Exactly solvable pieces for the spin-1 Heisenberg model on the ruby lattice with the diameters of its hexagons, J = (2/3, 3/4, 1)

Spins 1 sit on the infinite ruby lattice with the diameters of its hexagons. Its 2D cell has six sites (A1 to A6), and A3(0,1) is A3 shifted by (0,1) cells. Each cell's 15 bonds form three symmetry classes:
class 1, J₁ = 2/3: A1–A4, A1–A5, A2–A3, A2–A6, A3–A6, A4–A5 (making triangles)
class 2, J₂ = 3/4: A1–A2, A1–A3(0,1), A2–A4(−1,0), A3–A5(−1,0), A4–A6(0,1), A5–A6 (making hexagons)
class 3, J₃ = 1: A1–A6(−1,1), A2–A5(−1,1), A3–A4(−1,−1) (diameters, making dimers)
H = Σ J Sᵢ·Sⱼ counts each bond once, with ħ = 1. Bound the ground-state energy per site, e.

Decimal bounds are rounded outwards (lower ones down, upper ones up). Gaps and percentages come from the printed numbers.

Let cₖ be the mean of ⟨S·S⟩ over class k. The classes have 1, 1 and 1/2 bonds per site, so e = (2/3)c₁ + (3/4)c₂ + (1/2)c₃. An operator inequality on a small piece, averaged over its symmetry copies, constrains c₁, c₂ and c₃ in any state. Minimizing e under such constraints gives a lower bound. A piece's sites are numbered as listed, and a sum of spins shares its letter with its quantum number.

Single bonds allow −2 ≤ c₁, c₂, c₃ ≤ 1, so e ≥ −23/6, with the optimum c = (−2, −2, −2).

Stars.
(a) On the three-arm star {A1, A2, A3(0,1), A6(−1,1)}, K = S₂+S₃+S₄ and T = S₁+K give S₁·K = (1/2)T(T+1) − (1/2)K(K+1) − 1, with minimum −4 at (K, T) = (3, 2) (next −3 at (2, 1), then −2 at (1, 0)). Its bonds 1–2, 1–3 (class 2) and 1–4 (class 3) give 2c₂ + c₃ ≥ −4, which the last optimum's −6 violates.
(b) On the four-arm star {A1, A2, A4, A5, A6(−1,1)}, K = S₂+S₃+S₄+S₅ and T = S₁+K give S₁·K = (1/2)T(T+1) − (1/2)K(K+1) − 1, with minimum −5 at (K, T) = (4, 3) (next −4 at (3, 2), then −3 at (2, 1)). Its bonds 1–3, 1–4 (class 1), 1–2 (class 2) and 1–5 (class 3) give 2c₁ + c₂ + c₃ ≥ −5, which the last optimum's −8 violates.
(c) The four-arm star {A1, A2, A4, A3(0,1), A6(−1,1)} has the levels of (b). Its bonds 1–3 (class 1), 1–2, 1–4 (class 2) and 1–5 (class 3) give c₁ + 2c₂ + c₃ ≥ −5, which the last optimum's −8 violates.
By (a), (b) and (c), e = (1/12)(2c₂ + c₃) + (1/4)(2c₁ + c₂ + c₃) + (1/6)(c₁ + 2c₂ + c₃) ≥ −1/3 − 5/4 − 5/6 = −29/12, now at c = (−1, −1, −2).

Simplices gain nothing, as c = (−1, −1, −2) still satisfies the one inequality kept for these pieces: 3c₁ ≥ −3, from equal weights on the triangle {A1, A4, A5}.

Complete multipartite pieces gain nothing, as c = (−1, −1, −2) still satisfies all 4 inequalities kept for these pieces, which aren't listed here.

Pieces with weighted inner bonds.
(d) On the 5-site piece {A1, A2, A6(−1,1), A4, A5}, K = S₄+S₅, L = S₂+S₃+K and T = S₁+L give 2S₁·L + S₄·S₅ = T(T+1) − L(L+1) + (1/2)K(K+1) − 4, with minimum −9 at (K, L, T) = (1, 3, 2) and (2, 4, 3) (next −8 at (0, 2, 1)). Its bonds 1–4, 1–5, 4–5 (class 1), 1–2 (class 2) and 1–3 (class 3), counted with their weights, give 5c₁ + 2c₂ + 2c₃ ≥ −9, which the last optimum's −11 violates.
(e) On the 6-site piece {A1, A2, A3(0,1), A6(−1,1), A4, A5}, K = S₅+S₆, L = S₂+S₃+S₄+K and T = S₁+L give 2S₁·L + S₅·S₆ = T(T+1) − L(L+1) + (1/2)K(K+1) − 4, with minimum −11 at (K, L, T) = (1, 4, 3) and (2, 5, 4) (next −10 at (0, 3, 2)). Its bonds 1–5, 1–6, 5–6 (class 1), 1–2, 1–3 (class 2) and 1–4 (class 3), counted with their weights, give 5c₁ + 4c₂ + 2c₃ ≥ −11, which the last optimum's −13 violates.
By (a), (d) and (e), e = (7/30)(2c₂ + c₃) + (1/8)(5c₁ + 2c₂ + 2c₃) + (1/120)(5c₁ + 4c₂ + 2c₃) ≥ −14/15 − 9/8 − 11/120 = −43/20, now at c = (−3/5, −1, −2).

Trial states give upper bounds.
Point the spins in a plane, with A1 at 0°, A2 at 180°, A3 at 60°, A4 at 240°, A5 at 120°, A6 at 300°, and turn them by 240° and 120° per cell along the two axes. Then c₁ = cos 120°, c₂ = cos 180° and c₃ = cos 180°, so e ≤ −19/12 < −1.5833.
Put A2 and A5 down and A1, A3, A4 and A6 up, reversing with each step along the second axis. Then 4 of 6, 6 of 6 and 3 of 3 bonds are antiparallel, so c = (−1/3, −1, −1) and e ≤ −53/36 < −1.4722.
On each antiparallel bond, with i up and j down, now apply exp(−2iθ SˣᵢSʸⱼ), and write s = sin θ, u = cos θ. These gates commute, and a partner of spin S shortens a site's mean spin by u^(2S). Summing 2S over a site's partners gives m = 8 (A1, A3, A4, A6) and 10 (A2, A5). With g = uᵐ⁻¹, a gated bond's ⟨S·S⟩ is multiplied by gᵢgⱼ + s(gᵢ + gⱼ), and any other's by u^(2S) for each partner that its ends don't share:
  c₁ = (1/3)u¹² − (2/3)u¹⁶ − (2/3)su⁷ − (2/3)su⁹
  c₂ = −(1/3)u¹⁴ − (2/3)u¹⁶ − (4/3)su⁷ − (2/3)su⁹
  c₃ = −(2/3)u¹⁴ − (1/3)u¹⁸ − (4/3)su⁷ − (2/3)su⁹
At s = 0.13, c ≈ (−0.4427, −1.1211, −1.1212) and e ≤ −1.6965.

Each row keeps the pieces above it, except in the last column. Gaps run from the exact fractions above to the −1.6965 of the gated state, relative to its magnitude.
pieces added | inequalities kept for these pieces (the strongest for each left side) | e ≥ | gap | e ≥ from these and single bonds
single bonds | 6 | −3.8334 | 126% | −3.8334
stars | 13 | −2.4167 | 42% | −2.4167
simplices | 1 | −2.4167 | 42% | −3.1667
complete multipartite pieces | 4 | −2.4167 | 42% | −3.0834
pieces with weighted inner bonds | 22 | −2.1500 | 27% | −2.3667
The last column also rests on:
  2c₁ + 2c₂ ≥ −6, from equal weights on the square {A1, A6, A2, A5} (opposite corners first)
  2c₂ + 2c₃ ≥ −6, from equal weights on the square {A1, A4(−1,0), A3(0,1), A6(−1,1)} (opposite corners first)
  for simplices, e = (3/4)c₂ + (1/2)c₃ + (2/9)(3c₁) ≥ −3/2 − 1 − 2/3 = −19/6
  for complete multipartite pieces, e = (5/12)c₃ + (1/3)(2c₁ + 2c₂) + (1/24)(2c₂ + 2c₃) ≥ −5/6 − 2 − 1/4 = −37/12
  for pieces with weighted inner bonds, e = (13/60)c₂ + (7/30)c₃ + (2/15)(5c₁ + 4c₂ + 2c₃) ≥ −13/30 − 7/15 − 22/15 = −71/30
Of the inequalities kept in all rows together, 32 aren't printed above, as no bound in the table needs them.

So −2.1500 ≤ e ≤ −1.6965. The gated state leaves slack 0.6366 in (a), 2.3019 in (d) and 2.0597 in (e). Multiplied by 7/30, 1/8 and 1/120, that is 33%, 63% and 4% of the gap of 0.4535. With e ≤ −1.6965, single bonds and the lettered inequalities force −1.378 ≤ c₁ ≤ 0.081; c₂ ≤ −0.061; c₃ ≤ 0.873.

Varying J₂ alone also uses:
  2c₂ ≥ −3, from equal weights on the two-arm star {A1, A2, A3(0,1)}
  5c₁ + 2c₃ ≥ −7, from weights 2 (1–2, 1–3, 1–4) and 1 (3–4) on the tailed triangle {A1, A6(−1,1), A4, A5}
The bound is then a broken line:
J₂ | optimal c | e ≥
0 to 1 | (−3/5, −1, −2) | −7/5 − J₂
1 to 2 | (−3/5, −3/2, −1) | −9/10 − (3/2)J₂